Lowest energy at 5/2 flux quanta per cell in a rectangular lattice with plane group p2gg

A spinless charge in the infinite plane has H = (−i∇ − A)² + V, with

V = 0.2 C₁ − 0.1 C₂ − 0.1 C₃
C₁ = cos x cos y
C₂ = cos 2y
C₃ = sin x sin 2y

The coordinates are the phases bᵢ·r of the cell's reciprocal basis, so ∇² = ∂x² + 0.75∂y², with energies in units of ħ²b₁²/2m. Reciprocal vectors G = (h, j) have integer entries, and |G|² = h² + 0.75j². Lengths are in units of 1/b₁. The field B = curl A is uniform, and B times the cell's area is 2π × 5/2. Bound the bottom E₀ of the spectrum.

Bounds are rounded outwards (lower ones down, upper ones up) unless marked ≈, and the factors exp(−X/2) and √(1 − exp(−X)) below are rounded up. Percentages come from the printed numbers.

The cell's area is 4π²/√0.75, so B ≈ 0.34458056, and without V the Landau levels are (2n + 1)B. Term by term V ≥ −(0.2×1 + 0.1×1 + 0.1×1) = −0.4, and subdividing the cell proves V ≥ v = −0.301. Hence E₀ ≥ B + v ≥ 0.0435. By the diamagnetic inequality, E₀ is also at least its value with no field, which plane waves put above −0.0084. To mix the two, let K = (−i∇ − A)² ≥ B and write H = 0.8K + (0.2K + V). The bracket is at least the bottom of −0.2∇² + V, which plane waves put above −0.0464. So E₀ ≥ 0.8B − 0.0464 ≥ 0.2292, better than either.

Let P project on the lowest Landau level. It turns a wave exp(iG·r) into exp(−X/2) times a unitary, with X = |G|²/2B. These are the waves of V and V²:

wave | G² | sum of coefficients' sizes ≤ | X | exp(−X/2) ≤
C₁ | 1.75 | 1 | 2.54 | 0.281
C₂ | 3 | 1 | 4.35 | 0.114
C₃ | 4 | 1 | 5.804 | 0.055
C₄ = cos 2x | 4 | 1 | 5.804 | 0.055
C₅ = sin 2x sin y | 4.75 | 1 | 6.89 | 0.032
C₆ = cos 2x cos 2y | 7 | 1 | 10.2 | 0.007
C₇ = cos x cos 3y | 7.75 | 1 | 11.2 | 0.004
C₈ = sin 2x sin 3y | 10.75 | 1 | 15.6 | 0.001
C₉ = cos 4y | 12 | 1 | 17.4 | 0.001
C₁₀ = sin x sin 4y | 13 | 1 | 18.9 | 0.001
C₁₁ = cos 2x cos 4y | 16 | 1 | 23.2 | 0.001

So ‖PVP‖ ≤ 0.2×0.281 + 0.1×0.114 + 0.1×0.055 = 0.0731. Each wave leaks out of the level with amplitude √(1 − exp(−X)), so the squared coupling to higher levels is at most (0.2×0.96 + 0.1×0.994 + 0.1×0.999)² ≤ 0.1532. It's also at most ‖PV²P‖, and
V² = 0.0175 − 0.02 C₁ + 0.01 C₂ + 0.0075 C₄ − 0.01 C₅ + 0.01 C₆ − 0.02 C₇ − 0.01 C₈ + 0.0025 C₉ + 0.01 C₁₀ + 0.0025 C₁₁
makes that at most 0.0175 + 0.02×0.281 + 0.01×0.114 + 0.0075×0.055 + 0.01×0.032 + 0.01×0.007 + 0.02×0.004 + 0.01×0.001 + 0.0025×0.001 + 0.01×0.001 + 0.0025×0.001 ≤ 0.0252. The two blocks of H are at least B − 0.0731 ≥ 0.27148 and 3B + v ≥ 0.73274. The 2×2 matrix with that diagonal and squared coupling 0.0252 gives E₀ ≥ 0.2221, which is no improvement. From above, the level's Gaussian state damps each wave by exp(−X). Centred at (0, 1)π, where C₁ ≈ −1.00, C₂ ≈ 1.00 and C₃ ≈ 0, it gives E₀ ≤ 0.3276.

The unitaries for (1, 0) and (0, 1) commute up to exp(±2πi × 2/5), so they reduce to 5×5 clock and shift matrices, times phases exp(iθ₁) and exp(iθ₂). Now let P keep N levels. At each θ, Ritz's method gives an upper bound. Any E < (2N + 1)B + v is a lower one if no eigenvalue falls below it on subtracting [PV²P − (PVP)²]/[(2N + 1)B + v − E] (Schur). The best state's energy is stationary in θ, so a grid of half-spacing δ misses it by at most ½Σ|V(G)|(|h| + |j|)²δ² ≈ 1.05δ², an allowance that the lower bounds include.

N | (2N + 1)B + v | E₀ ≥ | E₀ ≤ | width/(B − E₀) | allowance for θ | time
1 | 0.73 | 0.2650 | 0.3071 | 90% | 0.00014 | 2.0 s
2 | 1.42 | 0.2895 | 0.3068 | 37% | 0.00014 | 2.8 s
4 | 2.80 | 0.2968 | 0.3005 | 7.9% | 1.6×10⁻⁵ | 4.8 s
8 | 5.56 | 0.29760 | 0.29782 | 0.47% | 1.8×10⁻⁶ | 13 s
20 | 13.83 | 0.2976343 | 0.2976363 | 0.0043% | 1.8×10⁻⁶ | 49 s

So 0.2976343 ≤ E₀ ≤ 0.2976363, and the lattice lowers the energy by between 0.0469442 and 0.0469463. The lowest level's upper bound alone finds 80% of the proved 0.0469442. At other fields:

flux quanta | B | E₀ | B − E₀
0 | 0 | [−0.0084, −0.0083] | [0.0083, 0.0084]
2 | 0.27566 | [0.2322, 0.2324] | [0.0432, 0.0435]
5/2 | 0.34458056 | [0.2976343, 0.2976363] | [0.0469442, 0.0469463]
6 | 0.82699 | [0.7248, 0.7250] | [0.1019, 0.1022]